What an optimal P, Q and G certificate looks like

Example 1: oxazole, in 6-31G

Oxazole (C₃H₃NO, SMILES c1cocn1, with its heavy atoms numbered from the left). Its nuclei are fixed at these points, in Å:
C1 −0.664 −0.941 0
C2 0.694 −0.884 0
O 1.053 0.417 0
C4 −0.103 1.087 0
N −1.151 0.334 0
H6 −1.316 −1.788 0
H7 1.467 −1.624 0
H8 −0.088 2.159 0
We keep 26 electrons in 46 localized RHF/6-31G orbitals, and freeze 10 core electrons. Filled in Hartree–Fock: 1 = σ(C1–C2), 2 = πz(C1–C2), 3 = σ(C1–N), 4 = σ(C1–H6), 5 = σ(C2–O), 6 = σ(C2–H7), 7 = sp(O), 8 = pz(O), 9 = σ(O–C4), 10 = σ(C4–N), 11 = πz(C4–N), 12 = σ(C4–H8), 13 = sp(N). Empty: 14 = σ*(C1–C2), 15 = πz*(C1–C2), 16 = σ*(C1–N), 17 = σ*(C1–H6), 18 = σ*(C2–O), 19 = σ*(C2–H7), 20 = σ*(O–C4), 21 = σ*(C4–N), 22 = πz*(C4–N), 23 = σ*(C4–H8). Outer (empty, and beyond the valence shells): 24–27 = s, px, py, pz on C1; 28–31 = s, px, py, pz on C2; 32–35 = s, px, py, pz on O; 36–39 = s, px, py, pz on C4; 40–43 = s, px, py, pz on N; 44 = s on H6; 45 = s on H7; 46 = s on H8.

H is the Hamiltonian in these orbitals, defined by its integrals rounded to doubles, and E₀ is its lowest singlet energy, in this finite basis and not the continuum. Energies are in millihartree, measured from the Hartree–Fock energy, rounded to −244.49867 hartree. Hartree–Fock means the solution that our iterations reach, which need not be the lowest. Bounds are proved, rounding errors included, and other numbers are only computed. The bounds are rounded outwards, and the windows between them come from the printed numbers. A solve can stop short of its optimum, usually by under 0.1 millihartree, so two solves of the same program can differ slightly.

A lower bound L comes from a semidefinite program that writes H − L as a sum of squares, plus terms that vanish at this electron number and spin. The P, Q and G conditions supply the squares O†O in which O is a sum of terms a_p a_q (P), of terms a†_p a†_q (Q), or of terms a†_p a_q and a constant (G).

An upper bound comes from a trial state, for which we try two or more choices of orbitals and starting point, suggested by a rough solve of a larger program that also has squares of cubic operators, and keep the most promising. Apart from the bound, we compute the state's second-order perturbation correction, from a random sample of its terms if there are too many to sum.

A selected-CI trial state of about 2 million determinants in localized orbitals gives E₀ ≤ −505.9, and second-order perturbation theory would lower its energy by 20.9. P, Q and G give E₀ ≥ −726.3, so the window between the bounds is 220.4 wide.

Each condition splits into blocks by the spin of O. Singlet P has the terms b(p,q) = (a_p↑ a_q↓ + a_q↑ a_p↓)/√2 and b(p,p) = a_p↑ a_p↓, and singlet Q has their adjoints. Singlet G has e(p,q) = (a†_p↑ a_q↑ + a†_p↓ a_q↓)/√2. For a triplet block we show one spin component, which carries the weight of all three. Every term of G has its Hartree–Fock mean subtracted. A block's weight is the sum of its squared coefficients, its rank counts its orthogonal squares that weigh over 1 millihartree, and its slack is the mean of its squares in the trial state. The slacks add up to the window, apart from rounding. A spin multiplet of squares counts once in the rank, and in full in the weight.
block | rank | weight | slack
singlet P | 525 | 25000 | 17.69
triplet P | 394 | 49000 | 18.02
singlet Q | 48 | 3500 | 14.41
triplet Q | 11 | 1200 | 3.42
singlet G | 447 | 60000 | 131.70
triplet G | 247 | 26000 | 35.06

Let Z be a block's Gram matrix, so that its squares sum to Σ Z_AB A†B over its terms A and B. A term's weight is Z_AA. Completing the square on A splits off Z_AA O†O, with O = Σ_B (Z_AB/Z_AA) B. The bound is tight only if O nearly annihilates the ground state. If Hartree–Fock dominates that state, O is built mostly of terms that annihilate Hartree–Fock, and uses the other terms X to cancel what correlation leaves. If X is nearly orthogonal to the rest of those, its best coefficient is about −Σ_B c_B ⟨X†B⟩/⟨X†X⟩, where the c_B are the coefficients of the terms that annihilate Hartree–Fock. Below, means are in the trial state, in thousandths.

Singlet P. Here are some of its heaviest terms.
term | orbitals | weight
b(45,45) | outer s(H7) | 270
b(46,46) | outer s(H8) | 270
b(44,44) | outer s(H6) | 270
b(45,19) | outer s(H7) and σ*(C2–H7) | 220
b(44,17) | outer s(H6) and σ*(C1–H6) | 220
b(46,12) | outer s(H8) and σ(C4–H8) | 200
b(45,6) | outer s(H7) and σ(C2–H7) | 190
b(44,4) | outer s(H6) and σ(C1–H6) | 190

Complete the square on b(45,45). The largest term of O that doesn't annihilate Hartree–Fock is X = b(6,6), for σ(C2–H7), with ⟨X†X⟩ = 983. The largest that do are these.
term B | orbitals | coefficient | ⟨B†B⟩ | ⟨X†B⟩
b(45,45) | outer s(H7) | 1.00 | 0.58 | −23
b(19,19) | σ*(C2–H7) | 0.37 | 6.3 | −77
b(19,6) | σ*(C2–H7) and σ(C2–H7) | −0.34 | 4.1 | −7
b(45,6) | outer s(H7) and σ(C2–H7) | −0.30 | 0.54 | 5
b(45,19) | outer s(H7) and σ*(C2–H7) | 0.26 | 0.083 | −8
b(29,6) | outer px(C2) and σ(C2–H7) | −0.19 | 1.1 | −2
b(30,6) | outer py(C2) and σ(C2–H7) | 0.17 | 0.93 | 3
b(29,19) | outer px(C2) and σ*(C2–H7) | 0.16 | 0.096 | 5
These suggest −(−1.00·23 − 0.37·77 + 0.34·7 − 0.30·5 − 0.26·8 + 0.19·2 + 0.17·3 + 0.16·5)/983 = 0.052 for the coefficient of X, and the certificate has 0.076.
With only the terms that annihilate Hartree–Fock, ⟨O†O⟩ would be 3.3. With all its terms it is 0.61.

Complete the square on b(44,4). The largest term of O that doesn't annihilate Hartree–Fock is X = b(4,4), for σ(C1–H6), with ⟨X†X⟩ = 983. The largest that do are these.
term B | orbitals | coefficient | ⟨B†B⟩ | ⟨X†B⟩
b(44,4) | outer s(H6) and σ(C1–H6) | 1.00 | 0.54 | 5
b(17,4) | σ*(C1–H6) and σ(C1–H6) | 0.75 | 4.1 | −6
b(44,17) | outer s(H6) and σ*(C1–H6) | −0.62 | 0.076 | −8
b(26,4) | outer py(C1) and σ(C1–H6) | −0.61 | 0.98 | 3
b(25,4) | outer px(C1) and σ(C1–H6) | −0.45 | 1.1 | 2
b(17,17) | σ*(C1–H6) | −0.44 | 6.3 | −77
b(44,44) | outer s(H6) | −0.41 | 0.61 | −24
b(44,26) | outer s(H6) and outer py(C1) | 0.27 | 0.087 | 9
These suggest −(1.00·5 − 0.75·6 + 0.62·8 − 0.61·3 − 0.45·2 + 0.44·77 + 0.41·24 + 0.27·9)/983 = −0.050 for the coefficient of X, and the certificate has −0.061.
With only the terms that annihilate Hartree–Fock, ⟨O†O⟩ would be 3.0. With all its terms it is 0.79.

Triplet P. Here are some of its heaviest terms.
term | orbitals | weight
a44↑ a4↑ | outer s(H6) and σ(C1–H6) | 960
a46↑ a12↑ | outer s(H8) and σ(C4–H8) | 930
a45↑ a6↑ | outer s(H7) and σ(C2–H7) | 920
a35↑ a8↑ | outer pz(O) and pz(O) | 840
a40↑ a13↑ | outer s(N) and sp(N) | 800
a32↑ a7↑ | outer s(O) and sp(O) | 760
a32↑ a8↑ | outer s(O) and pz(O) | 730
a33↑ a7↑ | outer px(O) and sp(O) | 680

Complete the square on a44↑ a4↑. Its largest terms are these.
term B | orbitals | coefficient | ⟨B†B⟩
a44↑ a4↑ | outer s(H6) and σ(C1–H6) | 1.00 | 0.059
a17↑ a4↑ | σ*(C1–H6) and σ(C1–H6) | 0.50 | 1.3
a26↑ a4↑ | outer py(C1) and σ(C1–H6) | −0.13 | 0.60
a24↑ a4↑ | outer s(C1) and σ(C1–H6) | −0.12 | 0.86
a30↑ a4↑ | outer py(C2) and σ(C1–H6) | 0.12 | 0.98
With only the terms that annihilate Hartree–Fock, ⟨O†O⟩ would be 0.20. With all its terms it is 0.21.

Complete the square on a33↑ a7↑. Its largest terms are these.
term B | orbitals | coefficient | ⟨B†B⟩
a33↑ a7↑ | outer px(O) and sp(O) | 1.00 | 1.0
a32↑ a7↑ | outer s(O) and sp(O) | 0.78 | 0.65
a35↑ a8↑ | outer pz(O) and pz(O) | 0.33 | 0.75
a33↑ a9↑ | outer px(O) and σ(O–C4) | −0.25 | 3.2
a32↑ a5↑ | outer s(O) and σ(C2–O) | 0.23 | 2.0
a34↑ a5↑ | outer py(O) and σ(C2–O) | −0.21 | 1.1
With only the terms that annihilate Hartree–Fock, ⟨O†O⟩ would be 0.54. With all its terms it is 0.54.

Singlet Q. Here are some of its heaviest terms.
term | orbitals | weight
b(7,7)† | sp(O) | 310
b(12,12)† | σ(C4–H8) | 240
b(6,6)† | σ(C2–H7) | 230
b(4,4)† | σ(C1–H6) | 230
b(13,13)† | sp(N) | 220
b(1,1)† | σ(C1–C2) | 200
b(10,10)† | σ(C4–N) | 190
b(9,9)† | σ(O–C4) | 180

Complete the square on b(7,7)†. The largest term of O that doesn't annihilate Hartree–Fock is X = b(18,18)†, for σ*(C2–O), with ⟨X†X⟩ = 978. The largest that do are these.
term B | orbitals | coefficient | ⟨B†B⟩ | ⟨X†B⟩
b(7,7)† | sp(O) | 1.00 | 3.2 | −14
b(8,8)† | pz(O) | 0.25 | 6.2 | −10
b(5,5)† | σ(C2–O) | 0.21 | 5.2 | −63
b(9,9)† | σ(O–C4) | 0.21 | 4.9 | −7
b(9,7)† | σ(O–C4) and sp(O) | 0.21 | 1.5 | −1
These suggest −(−1.00·14 − 0.25·10 − 0.21·63 − 0.21·7 − 0.21·1)/978 = 0.032 for the coefficient of X, and the certificate has 0.050.
With only the terms that annihilate Hartree–Fock, ⟨O†O⟩ would be 6.1. With all its terms it is 4.1.

Triplet Q. Here are some of its heaviest terms.
term | orbitals | weight
a†20↑ a†9↑ | σ*(O–C4) and σ(O–C4) | 280
a†18↑ a†5↑ | σ*(C2–O) and σ(C2–O) | 280
a†16↑ a†3↑ | σ*(C1–N) and σ(C1–N) | 85
a†21↑ a†10↑ | σ*(C4–N) and σ(C4–N) | 72
a†22↑ a†8↑ | πz*(C4–N) and pz(O) | 53
a†22↑ a†11↑ | πz*(C4–N) and πz(C4–N) | 37
a†22↑ a†9↑ | πz*(C4–N) and σ(O–C4) | 34
a†15↑ a†8↑ | πz*(C1–C2) and pz(O) | 33

Complete the square on a†20↑ a†9↑. The largest term of O that doesn't annihilate Hartree–Fock is X = a†35↑ a†22↑, for outer pz(O) and πz*(C4–N), with ⟨X†X⟩ = 955. The largest that do are these.
term B | orbitals | coefficient | ⟨B†B⟩ | ⟨X†B⟩
a†20↑ a†9↑ | σ*(O–C4) and σ(O–C4) | 1.00 | 3.4 | 0
a†18↑ a†5↑ | σ*(C2–O) and σ(C2–O) | −0.42 | 3.6 | 0
a†22↑ a†8↑ | πz*(C4–N) and pz(O) | −0.33 | 10.6 | −6
a†15↑ a†8↑ | πz*(C1–C2) and pz(O) | 0.21 | 13.3 | 0
a†20↑ a†5↑ | σ*(O–C4) and σ(C2–O) | 0.19 | 12.8 | 0
a†21↑ a†10↑ | σ*(C4–N) and σ(C4–N) | −0.18 | 3.3 | 0
a†22↑ a†11↑ | πz*(C4–N) and πz(C4–N) | −0.16 | 9.5 | 2
These suggest −(0.33·6 − 0.16·2)/955 = −0.002 for the coefficient of X, and the certificate has −0.008.
With only the terms that annihilate Hartree–Fock, ⟨O†O⟩ would be 3.4. With all its terms it is 3.5.

Singlet G. Here are some of its heaviest terms.
term | orbitals | weight
e(10,21) | σ*(C4–N) → σ(C4–N) | 750
e(5,18) | σ*(C2–O) → σ(C2–O) | 750
e(9,20) | σ*(O–C4) → σ(O–C4) | 740
e(3,16) | σ*(C1–N) → σ(C1–N) | 710
e(1,14) | σ*(C1–C2) → σ(C1–C2) | 690
e(8,35) | outer pz(O) → pz(O) | 620
e(4,44) | outer s(H6) → σ(C1–H6) | 560
e(12,46) | outer s(H8) → σ(C4–H8) | 550

Complete the square on e(10,21). The largest term of O that doesn't annihilate Hartree–Fock is X = e(22,11), for πz(C4–N) → πz*(C4–N), with ⟨X†X⟩ = 957. The largest that do are these.
term B | orbitals | coefficient | ⟨B†B⟩ | ⟨X†B⟩
e(10,21) | σ*(C4–N) → σ(C4–N) | 1.00 | 12.6 | −71
e(11,22) | πz*(C4–N) → πz(C4–N) | 0.33 | 30.7 | −121
e(13,13) | sp(N) | −0.26 | 17.3 | 1
e(16,16) | σ*(C1–N) | −0.23 | 17.2 | 0
e(3,3) | σ(C1–N) | −0.22 | 18.1 | 0
These suggest −(−1.00·71 − 0.33·121 − 0.26·1)/957 = 0.116 for the coefficient of X, and the certificate has 0.182.
With only the terms that annihilate Hartree–Fock, ⟨O†O⟩ would be 56.9. With all its terms it is 6.5.

Complete the square on e(1,14). The largest term of O that doesn't annihilate Hartree–Fock is X = e(15,2), for πz(C1–C2) → πz*(C1–C2), with ⟨X†X⟩ = 956. The largest that do are these.
term B | orbitals | coefficient | ⟨B†B⟩ | ⟨X†B⟩
e(1,14) | σ*(C1–C2) → σ(C1–C2) | 1.00 | 11.4 | −71
e(2,15) | πz*(C1–C2) → πz(C1–C2) | 0.33 | 31.7 | −132
e(18,18) | σ*(C2–O) | −0.23 | 19.3 | 0
e(4,4) | σ(C1–H6) | 0.23 | 20.5 | 0
e(1,25) | outer px(C1) → σ(C1–C2) | −0.23 | 0.76 | 2
These suggest −(−1.00·71 − 0.33·132 − 0.23·2)/956 = 0.120 for the coefficient of X, and the certificate has 0.178.
With only the terms that annihilate Hartree–Fock, ⟨O†O⟩ would be 47.2. With all its terms it is 6.3.

Triplet G. Here are some of its heaviest terms.
term | orbitals | weight
a†12↓ a46↑ | outer s(H8) → σ(C4–H8) | 600
a†6↓ a45↑ | outer s(H7) → σ(C2–H7) | 590
a†4↓ a44↑ | outer s(H6) → σ(C1–H6) | 590
a†6↓ a19↑ | σ*(C2–H7) → σ(C2–H7) | 370
a†4↓ a17↑ | σ*(C1–H6) → σ(C1–H6) | 360
a†12↓ a23↑ | σ*(C4–H8) → σ(C4–H8) | 350
a†5↓ a18↑ | σ*(C2–O) → σ(C2–O) | 280
a†12↓ a38↑ | outer py(C4) → σ(C4–H8) | 280

Complete the square on a†12↓ a46↑. The largest term of O that doesn't annihilate Hartree–Fock is X = a†23↓ a12↑, for σ(C4–H8) → σ*(C4–H8), with ⟨X†X⟩ = 985. The largest that do are these.
term B | orbitals | coefficient | ⟨B†B⟩ | ⟨X†B⟩
a†12↓ a46↑ | outer s(H8) → σ(C4–H8) | 1.00 | 0.70 | 6
a†12↓ a23↑ | σ*(C4–H8) → σ(C4–H8) | 0.47 | 6.8 | 76
a†12↓ a38↑ | outer py(C4) → σ(C4–H8) | 0.37 | 0.21 | −5
a†12↓ a42↑ | outer py(N) → σ(C4–H8) | −0.15 | 0.038 | −1
a†12↓ a34↑ | outer py(O) → σ(C4–H8) | −0.15 | 0.040 | −1
These suggest −(1.00·6 + 0.47·76 − 0.37·5 + 0.15·1 + 0.15·1)/985 = −0.041 for the coefficient of X, and the certificate has −0.051.
With only the terms that annihilate Hartree–Fock, ⟨O†O⟩ would be 2.9. With all its terms it is 0.36.

Complete the square on a†5↓ a18↑. The largest term of O that doesn't annihilate Hartree–Fock is X = a†18↓ a5↑, for σ(C2–O) → σ*(C2–O), with ⟨X†X⟩ = 978. The largest that do are these.
term B | orbitals | coefficient | ⟨B†B⟩ | ⟨X†B⟩
a†5↓ a18↑ | σ*(C2–O) → σ(C2–O) | 1.00 | 5.3 | 63
a†8↓ a35↑ | outer pz(O) → pz(O) | 0.31 | 2.1 | 7
a†9↓ a20↑ | σ*(O–C4) → σ(O–C4) | −0.30 | 5.0 | −8
a†5↓ a34↑ | outer py(O) → σ(C2–O) | −0.25 | 0.32 | −10
a†5↓ a30↑ | outer py(C2) → σ(C2–O) | −0.24 | 0.10 | −6
a†7↓ a33↑ | outer px(O) → sp(O) | 0.22 | 1.4 | 5
a†5↓ a32↑ | outer s(O) → σ(C2–O) | 0.19 | 0.28 | 4
These suggest −(1.00·63 + 0.31·7 + 0.30·8 + 0.25·10 + 0.24·6 + 0.22·5 + 0.19·4)/978 = −0.075 for the coefficient of X, and the certificate has −0.115.
With only the terms that annihilate Hartree–Fock, ⟨O†O⟩ would be 14.3. With all its terms it is 4.3.

Example 2: methyloxirane with its C3–H10 bond stretched to 1.40 Å, in 6-31G

The definitions and methods carry over from above, with every symbol now referring to this example.

Methyloxirane (C₃H₆O, SMILES CC1CO1, with its heavy atoms numbered from the left), with its C3–H10 bond stretched from 1.08 to 1.40 Å. Its nuclei are fixed at these points, in Å:
C1 0.135 0.105 −1.506
C2 −0.484 −0.096 −0.147
C3 0.025 0.605 1.034
O 0.266 −0.758 0.83
H5 0.012 −0.792 −2.109
H6 1.197 0.313 −1.408
H7 −0.349 0.937 −2.012
H8 −1.539 −0.363 −0.157
H9 −0.645 0.846 1.852
H10 1.139 1.442 0.907
We keep 24 electrons in 44 localized RHF/6-31G orbitals, and freeze 8 core electrons. Filled in Hartree–Fock: 1 = σ(C1–C2), 2 = σ(C1–H5), 3 = σ(C1–H6), 4 = σ(C1–H7), 5 = σ(C2–C3), 6 = σ(C2–O), 7 = σ(C2–H8), 8 = σ(C3–O), 9 = σ(C3–H9), 10 = σ(C3–H10), 11 = sp(O), 12 = p(O). Empty: 13 = σ*(C1–C2), 14 = σ*(C1–H5), 15 = σ*(C1–H6), 16 = σ*(C1–H7), 17 = σ*(C2–C3), 18 = σ*(C2–O), 19 = σ*(C2–H8), 20 = σ*(C3–O), 21 = σ*(C3–H9), 22 = σ*(C3–H10). Outer (empty, and beyond the valence shells): 23–26 = s, px, py, pz on C1; 27–30 = s, px, py, pz on C2; 31–34 = s, px, py, pz on C3; 35–38 = s, px, py, pz on O; 39 = s on H5; 40 = s on H6; 41 = s on H7; 42 = s on H8; 43 = s on H9; 44 = s on H10.

Energies are in millihartree, measured from the Hartree–Fock energy, rounded to −191.76424 hartree.

A selected-CI trial state of about 500,000 determinants in localized orbitals gives E₀ ≤ −425.7, and second-order perturbation theory would lower its energy by 19.4. P, Q and G give E₀ ≥ −598.3, so the window between the bounds is 172.6 wide.

block | rank | weight | slack
singlet P | 491 | 24000 | 15.15
triplet P | 373 | 49000 | 14.84
singlet Q | 37 | 3000 | 10.68
triplet Q | 5 | 460 | 1.11
singlet G | 384 | 54000 | 103.68
triplet G | 219 | 24000 | 27.08

Singlet P. Here are some of its heaviest terms.
term | orbitals | weight
b(44,44) | outer s(H10) | 380
b(44,22) | outer s(H10) and σ*(C3–H10) | 280
b(39,39) | outer s(H5) | 280
b(41,41) | outer s(H7) | 280
b(42,42) | outer s(H8) | 270
b(43,43) | outer s(H9) | 270
b(40,40) | outer s(H6) | 260
b(39,14) | outer s(H5) and σ*(C1–H5) | 230

Complete the square on b(44,44). The largest term of O that doesn't annihilate Hartree–Fock is X = b(10,10), for σ(C3–H10), with ⟨X†X⟩ = 970. The largest that do are these.
term B | orbitals | coefficient | ⟨B†B⟩ | ⟨X†B⟩
b(44,44) | outer s(H10) | 1.00 | 0.56 | −22
b(44,22) | outer s(H10) and σ*(C3–H10) | 0.47 | 0.033 | −4
b(44,10) | outer s(H10) and σ(C3–H10) | −0.45 | 0.43 | −3
b(22,22) | σ*(C3–H10) | 0.29 | 18.6 | −130
b(22,10) | σ*(C3–H10) and σ(C3–H10) | −0.28 | 6.8 | 0
b(31,22) | outer s(C3) and σ*(C3–H10) | 0.09 | 0.14 | 1
These suggest −(−1.00·22 − 0.47·4 + 0.45·3 − 0.29·130 + 0.09·1)/970 = 0.062 for the coefficient of X, and the certificate has 0.075.
With only the terms that annihilate Hartree–Fock, ⟨O†O⟩ would be 4.0. With all its terms it is 0.34.

Complete the square on b(40,40). The largest term of O that doesn't annihilate Hartree–Fock is X = b(3,3), for σ(C1–H6), with ⟨X†X⟩ = 983. The largest that do are these.
term B | orbitals | coefficient | ⟨B†B⟩ | ⟨X†B⟩
b(40,40) | outer s(H6) | 1.00 | 0.67 | −25
b(15,15) | σ*(C1–H6) | 0.41 | 7.1 | −81
b(40,3) | outer s(H6) and σ(C1–H6) | −0.34 | 0.51 | 2
b(40,15) | outer s(H6) and σ*(C1–H6) | 0.33 | 0.064 | −7
b(15,3) | σ*(C1–H6) and σ(C1–H6) | −0.30 | 4.2 | −2
b(23,15) | outer s(C1) and σ*(C1–H6) | 0.17 | 0.043 | 2
These suggest −(−1.00·25 − 0.41·81 − 0.34·2 − 0.33·7 + 0.30·2 + 0.17·2)/983 = 0.061 for the coefficient of X, and the certificate has 0.083.
With only the terms that annihilate Hartree–Fock, ⟨O†O⟩ would be 4.2. With all its terms it is 0.60.

Triplet P. Here are some of its heaviest terms.
term | orbitals | weight
a39↑ a2↑ | outer s(H5) and σ(C1–H5) | 1200
a40↑ a3↑ | outer s(H6) and σ(C1–H6) | 1200
a44↑ a10↑ | outer s(H10) and σ(C3–H10) | 1200
a42↑ a7↑ | outer s(H8) and σ(C2–H8) | 1100
a43↑ a9↑ | outer s(H9) and σ(C3–H9) | 1100
a35↑ a12↑ | outer s(O) and p(O) | 870
a36↑ a12↑ | outer px(O) and p(O) | 850
a35↑ a11↑ | outer s(O) and sp(O) | 790

Complete the square on a39↑ a2↑. Its largest terms are these.
term B | orbitals | coefficient | ⟨B†B⟩
a39↑ a2↑ | outer s(H5) and σ(C1–H5) | 1.00 | 0.052
a14↑ a2↑ | σ*(C1–H5) and σ(C1–H5) | 0.45 | 1.1
a23↑ a2↑ | outer s(C1) and σ(C1–H5) | 0.08 | 0.38
a39↑ a3↑ | outer s(H5) and σ(C1–H6) | −0.08 | 1.1
a39↑ a4↑ | outer s(H5) and σ(C1–H7) | −0.07 | 1.1
a39↑ a5↑ | outer s(H5) and σ(C2–C3) | 0.07 | 1.1
a29↑ a2↑ | outer py(C2) and σ(C1–H5) | 0.06 | 1.6
a39↑ a1↑ | outer s(H5) and σ(C1–C2) | −0.05 | 1.1
With only the terms that annihilate Hartree–Fock, ⟨O†O⟩ would be 0.15. With all its terms it is 0.15.

Complete the square on a42↑ a7↑. Its largest terms are these.
term B | orbitals | coefficient | ⟨B†B⟩
a42↑ a7↑ | outer s(H8) and σ(C2–H8) | 1.00 | 0.079
a19↑ a7↑ | σ*(C2–H8) and σ(C2–H8) | 0.47 | 1.7
a42↑ a12↑ | outer s(H8) and p(O) | 0.14 | 1.0
a28↑ a7↑ | outer px(C2) and σ(C2–H8) | −0.11 | 0.81
a42↑ a6↑ | outer s(H8) and σ(C2–O) | −0.09 | 1.0
a42↑ a1↑ | outer s(H8) and σ(C1–C2) | −0.08 | 1.0
With only the terms that annihilate Hartree–Fock, ⟨O†O⟩ would be 0.20. With all its terms it is 0.22.

Singlet Q. Here are some of its heaviest terms.
term | orbitals | weight
b(11,11)† | sp(O) | 350
b(9,9)† | σ(C3–H9) | 220
b(7,7)† | σ(C2–H8) | 220
b(2,2)† | σ(C1–H5) | 210
b(3,3)† | σ(C1–H6) | 210
b(12,11)† | p(O) and sp(O) | 170
b(1,1)† | σ(C1–C2) | 150
b(12,12)† | p(O) | 140

Complete the square on b(11,11)†. The largest term of O that doesn't annihilate Hartree–Fock is X = b(20,20)†, for σ*(C3–O), with ⟨X†X⟩ = 974. The largest that do are these.
term B | orbitals | coefficient | ⟨B†B⟩ | ⟨X†B⟩
b(11,11)† | sp(O) | 1.00 | 3.0 | −19
b(12,12)† | p(O) | 0.30 | 3.4 | −12
b(6,6)† | σ(C2–O) | 0.23 | 8.3 | −7
b(8,8)† | σ(C3–O) | 0.23 | 8.4 | −81
b(20,8)† | σ*(C3–O) and σ(C3–O) | −0.14 | 14.8 | −5
These suggest −(−1.00·19 − 0.30·12 − 0.23·7 − 0.23·81 + 0.14·5)/974 = 0.043 for the coefficient of X, and the certificate has 0.069.
With only the terms that annihilate Hartree–Fock, ⟨O†O⟩ would be 7.5. With all its terms it is 4.4.

Triplet Q. Here are some of its heaviest terms.
term | orbitals | weight
a†20↑ a†8↑ | σ*(C3–O) and σ(C3–O) | 160
a†18↑ a†6↑ | σ*(C2–O) and σ(C2–O) | 140
a†18↑ a†8↑ | σ*(C2–O) and σ(C3–O) | 22
a†18↑ a†11↑ | σ*(C2–O) and sp(O) | 17
a†20↑ a†6↑ | σ*(C3–O) and σ(C2–O) | 16
a†20↑ a†11↑ | σ*(C3–O) and sp(O) | 16

Complete the square on a†20↑ a†8↑. The largest term of O that doesn't annihilate Hartree–Fock is X = a†37↑ a†20↑, for outer py(O) and σ*(C3–O), with ⟨X†X⟩ = 979. The largest that do are these.
term B | orbitals | coefficient | ⟨B†B⟩ | ⟨X†B⟩
a†20↑ a†8↑ | σ*(C3–O) and σ(C3–O) | 1.00 | 4.5 | −7
a†18↑ a†6↑ | σ*(C2–O) and σ(C2–O) | 0.73 | 4.6 | 0
a†20↑ a†11↑ | σ*(C3–O) and sp(O) | 0.32 | 6.8 | 0
a†20↑ a†6↑ | σ*(C3–O) and σ(C2–O) | 0.31 | 16.8 | −1
a†18↑ a†8↑ | σ*(C2–O) and σ(C3–O) | 0.31 | 17.1 | 0
a†18↑ a†11↑ | σ*(C2–O) and sp(O) | 0.24 | 6.9 | 0
These suggest −(−1.00·7 − 0.31·1)/979 = 0.007 for the coefficient of X, and the certificate has 0.009.
With only the terms that annihilate Hartree–Fock, ⟨O†O⟩ would be 5.3. With all its terms it is 5.2.

Singlet G. Here are some of its heaviest terms.
term | orbitals | weight
e(2,39) | outer s(H5) → σ(C1–H5) | 660
e(6,18) | σ*(C2–O) → σ(C2–O) | 660
e(7,42) | outer s(H8) → σ(C2–H8) | 650
e(9,43) | outer s(H9) → σ(C3–H9) | 630
e(11,35) | outer s(O) → sp(O) | 620
e(1,13) | σ*(C1–C2) → σ(C1–C2) | 610
e(10,44) | outer s(H10) → σ(C3–H10) | 590
e(3,15) | σ*(C1–H6) → σ(C1–H6) | 590

Complete the square on e(2,39). The largest term of O that doesn't annihilate Hartree–Fock is X = e(14,2), for σ(C1–H5) → σ*(C1–H5), with ⟨X†X⟩ = 987. The largest that do are these.
term B | orbitals | coefficient | ⟨B†B⟩ | ⟨X†B⟩
e(2,39) | outer s(H5) → σ(C1–H5) | 1.00 | 1.3 | −5
e(2,14) | σ*(C1–H5) → σ(C1–H5) | 0.34 | 10.4 | −81
e(2,2) | σ(C1–H5) | −0.19 | 21.5 | 1
e(14,14) | σ*(C1–H5) | −0.16 | 17.2 | −1
e(39,39) | outer s(H5) | −0.11 | 1.8 | 0
These suggest −(−1.00·5 − 0.34·81 − 0.19·1 + 0.16·1)/987 = 0.033 for the coefficient of X, and the certificate has 0.039.
With only the terms that annihilate Hartree–Fock, ⟨O†O⟩ would be 2.8. With all its terms it is 0.63.

Complete the square on e(9,43). The largest term of O that doesn't annihilate Hartree–Fock is X = e(21,9), for σ(C3–H9) → σ*(C3–H9), with ⟨X†X⟩ = 987. The largest that do are these.
term B | orbitals | coefficient | ⟨B†B⟩ | ⟨X†B⟩
e(9,43) | outer s(H9) → σ(C3–H9) | 1.00 | 1.2 | −5
e(9,21) | σ*(C3–H9) → σ(C3–H9) | 0.32 | 10.1 | −79
e(9,9) | σ(C3–H9) | −0.21 | 21.0 | 3
e(21,21) | σ*(C3–H9) | −0.17 | 17.1 | −3
e(10,43) | outer s(H9) → σ(C3–H10) | −0.13 | 0.077 | −2
e(43,43) | outer s(H9) | −0.11 | 1.7 | 0
These suggest −(−1.00·5 − 0.32·79 − 0.21·3 + 0.17·3 + 0.13·2)/987 = 0.031 for the coefficient of X, and the certificate has 0.038.
With only the terms that annihilate Hartree–Fock, ⟨O†O⟩ would be 2.8. With all its terms it is 0.80.

Triplet G. Here are some of its heaviest terms.
term | orbitals | weight
a†3↓ a40↑ | outer s(H6) → σ(C1–H6) | 630
a†10↓ a44↑ | outer s(H10) → σ(C3–H10) | 610
a†2↓ a39↑ | outer s(H5) → σ(C1–H5) | 610
a†4↓ a41↑ | outer s(H7) → σ(C1–H7) | 600
a†9↓ a43↑ | outer s(H9) → σ(C3–H9) | 600
a†7↓ a42↑ | outer s(H8) → σ(C2–H8) | 570
a†9↓ a21↑ | σ*(C3–H9) → σ(C3–H9) | 290
a†3↓ a15↑ | σ*(C1–H6) → σ(C1–H6) | 260

Complete the square on a†3↓ a40↑. The largest term of O that doesn't annihilate Hartree–Fock is X = a†15↓ a3↑, for σ(C1–H6) → σ*(C1–H6), with ⟨X†X⟩ = 985. The largest that do are these.
term B | orbitals | coefficient | ⟨B†B⟩ | ⟨X†B⟩
a†3↓ a40↑ | outer s(H6) → σ(C1–H6) | 1.00 | 0.83 | 5
a†3↓ a15↑ | σ*(C1–H6) → σ(C1–H6) | 0.39 | 7.4 | 81
a†3↓ a23↑ | outer s(C1) → σ(C1–H6) | 0.20 | 0.11 | −2
a†15↓ a40↑ | outer s(H6) → σ*(C1–H6) | 0.12 | 1.1 | 1
a†40↓ a40↑ | outer s(H6) | −0.10 | 0.46 | 0
a†3↓ a28↑ | outer px(C2) → σ(C1–H6) | −0.09 | 0.057 | −1
These suggest −(1.00·5 + 0.39·81 − 0.20·2 + 0.12·1 + 0.09·1)/985 = −0.037 for the coefficient of X, and the certificate has −0.043.
With only the terms that annihilate Hartree–Fock, ⟨O†O⟩ would be 2.4. With all its terms it is 0.26.

Complete the square on a†10↓ a44↑. The largest term of O that doesn't annihilate Hartree–Fock is X = a†22↓ a10↑, for σ(C3–H10) → σ*(C3–H10), with ⟨X†X⟩ = 970. The largest that do are these.
term B | orbitals | coefficient | ⟨B†B⟩ | ⟨X†B⟩
a†10↓ a44↑ | outer s(H10) → σ(C3–H10) | 1.00 | 0.60 | 3
a†10↓ a22↑ | σ*(C3–H10) → σ(C3–H10) | 0.24 | 18.7 | 130
a†44↓ a44↑ | outer s(H10) | −0.22 | 0.28 | 0
a†12↓ a44↑ | outer s(H10) → p(O) | −0.12 | 0.022 | −2
a†10↓ a32↑ | outer px(C3) → σ(C3–H10) | 0.08 | 0.24 | −4
a†9↓ a44↑ | outer s(H10) → σ(C3–H9) | −0.06 | 0.043 | −1
a†10↓ a10↑ | σ(C3–H10) | 0.05 | 5.3 | 0
a†10↓ a28↑ | outer px(C2) → σ(C3–H10) | −0.05 | 0.052 | −2
These suggest −(1.00·3 + 0.24·130 + 0.12·2 − 0.08·4 + 0.06·1 + 0.05·2)/970 = −0.035 for the coefficient of X, and the certificate has −0.037.
With only the terms that annihilate Hartree–Fock, ⟨O†O⟩ would be 2.0. With all its terms it is 0.13.